Certified bond orders and spin densities of a nine-site piece of the triangular lattice in the Hubbard model

The sites, with one orbital each, lie on a triangular grid:

 1   2   3   4
   5       6   7
 8   9

The 12 nearest-neighbour bonds are 1–2–3–4, 6–7, 8–9, 1–5, 2–5, 3–6, 4–6, 4–7, 5–8 and 5–9. The Hamiltonian is H = −t Σ hᵢⱼ + U Σ nᵢ↑nᵢ↓, where hᵢⱼ = Σσ (c†ᵢσ cⱼσ + h.c.) hops along a bond. Here t = 1 and U = 2, so energies are in units of t.

Consider the lowest state of this finite lattice model with seven electrons and total spin S = Sᶻ = 1/2, or the equal mixture if there are several. We bound its expectation values of 12 local operators X, such as h₈₉, Sᶻ₃, n₄↑n₄↓ and S₈·S₉. A bond's order is ⟨hᵢⱼ⟩/2.

Bounds are rounded outwards (lower ones down, upper ones up). Ratios and percentages come from the printed numbers.

The one-electron levels are −2.798, −2.432, −1.116, −0.091, 1 (three times), 1.493 and 1.943, so seven free electrons leave an open shell, with one in the orbital at −0.091. Site by site, the frontier orbital is (0.45, −0.11, −0.61, 0.03, 0.15, 0.03, 0.58, −0.16, −0.16) at −0.091. A Lanczos vector of spin 1/2 over 10,584 determinants shows that the lowest doublet has ⟨H⟩ ≤ −10.6142, against −10.2199 for the best determinant found, a correlation energy of 0.3943. So that doublet's ⟨X⟩ lies between the least and greatest values over all moments that obey its ceiling on ⟨H⟩, make ⟨A†B⟩ a positive semidefinite matrix, and have ⟨A†Z⟩ = 0 for Z = Σnᵢ − 7 and the total Sᶻ − 1/2 and S⁺. They are also invariant under the four permutations of the sites that preserve H. A and B run over 1, cᵢσ, nᵢ, nᵢ↑nᵢ↓, cᵢ↑cᵢ↓ and the spins Sᵢ and the families below, together with adjoints, spin-rotated images and i ↔ j.

level | added | moments | ⟨H⟩ ≥ | room under the ceiling | room/correlation energy | seconds for all X
1 | nᵢ↓cᵢ↑ on the 9 sites | 448 | −10.8173 | 0.2031 | 52% | 4.4
2 | Sᶻᵢcⱼ↑ + S⁻ᵢcⱼ↓ on the 12 bonds | 1049 | −10.6800 | 0.0658 | 17% | 25
3 | Sᶻᵢcₖ↑ + S⁻ᵢcₖ↓ on the 9 pairs i, k two bonds apart | 1809 | −10.6563 | 0.0421 | 11% | 94
4 | stationarity conditions, ⟨[H, A†B]⟩ = 0, true of any eigenstate, for A and B of the form cᵢ↑ or nᵢ↓cᵢ↑ | 1937 | −10.6560 | 0.0418 | 11% | 120

Each end of each interval on ⟨X⟩ has its own verified certificate.

X | free electrons | level 1 | level 2 | level 3 | level 4 | symmetry-averaged trial state
h₁₂ | 1.347 | [0.67, 1.65] | [1.00, 1.54] | [1.085, 1.505] | [1.177, 1.424] | 1.341
h₁₅ | 0.988 | [0.47, 1.39] | [0.69, 1.21] | [0.749, 1.154] | [0.863, 1.038] | 0.958
h₂₃ | 0.997 | [0.33, 1.41] | [0.56, 1.20] | [0.618, 1.133] | [0.729, 1.005] | 0.854
h₃₄ | 0.841 | [0.45, 1.15] | [0.61, 1.03] | [0.659, 0.993] | [0.749, 0.901] | 0.835
h₈₉ | 1.576 | [0.96, 1.77] | [1.26, 1.67] | [1.331, 1.642] | [1.374, 1.577] | 1.511
h₈₉ − h₃₄ | 0.735 | [0.05, 1.12] | [0.36, 0.94] | [0.439, 0.889] | [0.530, 0.779] | 0.676
Sᶻ₂ | 0.006 | [−0.21, 0.23] | [−0.15, 0.12] | [−0.115, 0.086] | [−0.066, 0.034] | −0.024
Sᶻ₃ | 0.185 | [−0.07, 0.36] | [0.07, 0.32] | [0.110, 0.299] | [0.160, 0.256] | 0.221
n₂↑n₂↓ | 0.198 | [0.01, 0.28] | [0.056, 0.212] | [0.071, 0.197] | [0.094, 0.164] | 0.132
n₄↑n₄↓ | 0.097 | [0.020, 0.137] | [0.038, 0.107] | [0.044, 0.099] | [0.049, 0.092] | 0.071
S₂·S₅ | −0.066 | [−0.55, 0.55] | [−0.172, 0.000] | [−0.150, −0.018] | [−0.139, −0.028] | −0.081
S₈·S₉ | −0.232 | [−0.59, 0.59] | [−0.43, −0.20] | [−0.405, −0.237] | [−0.392, −0.249] | −0.322

Level 1 proves that ⟨h₈₉⟩ > ⟨h₃₄⟩. Level 3 proves that the interaction lowers ⟨S₈·S₉⟩. Level 4 proves that the interaction lowers ⟨n₄↑n₄↓⟩. No level proves that the spin density on site 2 is negative, as in the trial state. Subtracting level 4's intervals of h₈₉ and h₃₄ would give [0.473, 0.828], 1.43 times as wide as bounding the difference itself. Stationarity narrows the intervals by 15% for S₈·S₉ up to 57% for h₁₅.

A worse trial state raises the ceiling. At level 3 the interval for h₃₄ then grows like this:

ceiling raised by | room | interval | width/√room
0 | 0.0421 | [0.659, 0.993] | 1.6
0.04 | 0.0821 | [0.588, 1.050] | 1.6
0.1 | 0.1421 | [0.506, 1.111] | 1.6
0.6 | 0.6421 | [0.116, 1.324] | 1.5

From the first row to the third, the width goes as the room to the power 0.49, near the ½ expected if the least energy at fixed ⟨X⟩ is quadratic in ⟨X⟩.